Free energy of a spin-1 Heisenberg cluster of six sites

Quantum spins a, b, c, d, e, f of size 1 have H = ΣJ S·S′ = a·b + b·c + b·f − 2 (a·e + c·d + d·e). With ħ and Boltzmann's constant 1, bound F = −T ln Z at T = 2.

Bounds are rounded outwards (lower ones down, upper ones up), and the gaps between them come from the printed numbers.

There are 3⁶ = 729 states. With X = S(S + 1) = 2, the means mₙ of Hⁿ over them are m₁ = 0, m₂ = ΣJ²XX′/3 = (3×2² + 3×4×2²)/3 = 20 and, with no triangles, m₃ = −ΣJ³XX′/6 = −(3×2² − 3×8×2²)/6 = 14. Exact integer traces give the next ones as 8888/9, 43610/27, 1850752/27, 14141302/81.

Adding angular momenta, b·(a + c + f) ≥ −4, −2 e·(a + d) ≥ −4 and −2 c·d ≥ −2, so H ≥ −10. Likewise b·(a + c + f) ≤ 3, −2 e·(a + d) ≤ 6 and −2 c·d ≤ 4, so H ≤ 13.

Z/729 is the mean over the spectrum of φ(x) = exp(−(1/2)x), whose derivatives alternate in sign. A Gauss, Radau or Lobatto rule replaces the spectrum by a few weighted nodes with the same first K moments. It fixes none, one or both of those two ends as nodes, and the others are the roots of an orthogonal polynomial. By Hermite's remainder it overestimates Z if it has a node at −10, and otherwise underestimates it.
K = 2: Radau gives (1/6) φ(−10) + (5/6) φ(2) ≈ 24.736 + 0.307, so F ≥ −19.625.
   Radau gives (169/189) φ(−20/13) + (20/189) φ(13) ≈ 1.930 + 0.0002, so F ≤ −14.498.
K = 3: Lobatto gives 0.106154 φ(−10) + 0.8392 φ(23/55) + (435/7958) φ(13) ≈ 15.755 + 0.681 + 8×10⁻⁵, so F ≥ −18.783.
   Gauss, from the roots of 10x² − 7x − 200, gives 0.5390 φ((7 − √8049)/20) + 0.4610 φ((7 + √8049)/20) ≈ 4.263 + 0.041, so F ≤ −16.102.
K = 4: Radau, from the roots of 3915x² − 15740x − 52301, gives 0.052354 φ(−10) + 0.6394 φ(−2.161) + 0.3082 φ(6.182) ≈ 7.770 + 1.884 + 0.014, so F ≥ −17.721.
   Radau, from the roots of 12591x² + 24985x − 199822, gives 0.40695 φ(−5.0976) + 0.5700 φ(3.113) + 0.02308 φ(13) ≈ 5.206 + 0.120 + 3×10⁻⁵, so F ≤ −16.528.
K = 5: Lobatto, from the roots of x² − 1.51395x − 14.4073, gives 0.038408 φ(−10) + 0.53903 φ(−3.1135) + 0.4098 φ(4.627) + 0.01278 φ(13) ≈ 5.700 + 2.557 + 0.041 + 2×10⁻⁵, so F ≥ −17.416.
   Gauss, from the roots of x³ − 1.114479x² − 48.59764x + 8.289575, gives 0.226925 φ(−6.52643) + 0.5882 φ(0.1700) + 0.1849 φ(7.471) ≈ 5.9303 + 0.5403 + 0.0044, so F ≤ −16.919.
K = 6: Radau, from the roots of x³ − 5.718x² − 30.09x + 69.79, gives 0.025453 φ(−10) + 0.3695 φ(−4.479) + 0.48465 φ(1.872) + 0.12039 φ(8.325) ≈ 3.778 + 3.469 + 0.190 + 0.002, so F ≥ −17.197.
   Radau, from the roots of x³ + 2.1841x² − 42.052x − 44.060, gives 0.16207 φ(−7.1840) + 0.5580 φ(−1.019) + 0.2730 φ(6.019) + 0.006896 φ(13) ≈ 5.884 + 0.929 + 0.013 + 1×10⁻⁵, so F ≤ −17.024.

Twenty traces took 0.3 s. Gaps are relative to −T ln 729 − F, which is 3.94 at the last row's midpoint, and some odd K are skipped.
K | F ≥ | F ≤ | gap
6 | −17.197 | −17.024 | 4.4%
7 | −17.151 | −17.095 | 1.4%
8 | −17.126 | −17.110 | 0.41%
9 | −17.1216 | −17.1177 | 0.099%
10 | −17.11974 | −17.11882 | 0.023%
12 | −17.119409 | −17.119372 | 0.00094%
14 | −17.1193944 | −17.1193933 | 2.8×10⁻⁵%
For the lower bound at K = 6, the bond-by-bond floor −12 gives −17.303, and the floor −9.81 from a certified diagonalization gives −17.188.

The susceptibility has χT = tr M²e^(−H/T)/Z, with M = ΣSᶻ. The same rules bound that trace, on the spectrum weighted by M², and it is divided by the opposite bound on Z. The mean of M² over all states is ΣX/3 = 4, that of M²H is (2/9)ΣJXX′ = −8/3, and higher powers of H give 2204/27, −1784/27, 322036/81, −469048/243. With K = 12:
T | F ≥ | F ≤ | χT ≥ | χT ≤
8 | −53.933 | −53.932 | 4.334 | 4.335
4 | −28.627 | −28.626 | 4.634 | 4.635
2 | −17.120 | −17.119 | 5.085 | 5.086
1 | −12.577 | −12.569 | 5.65 | 5.73
1/2 | −11.04 | −10.92 | 5.24 | 7.76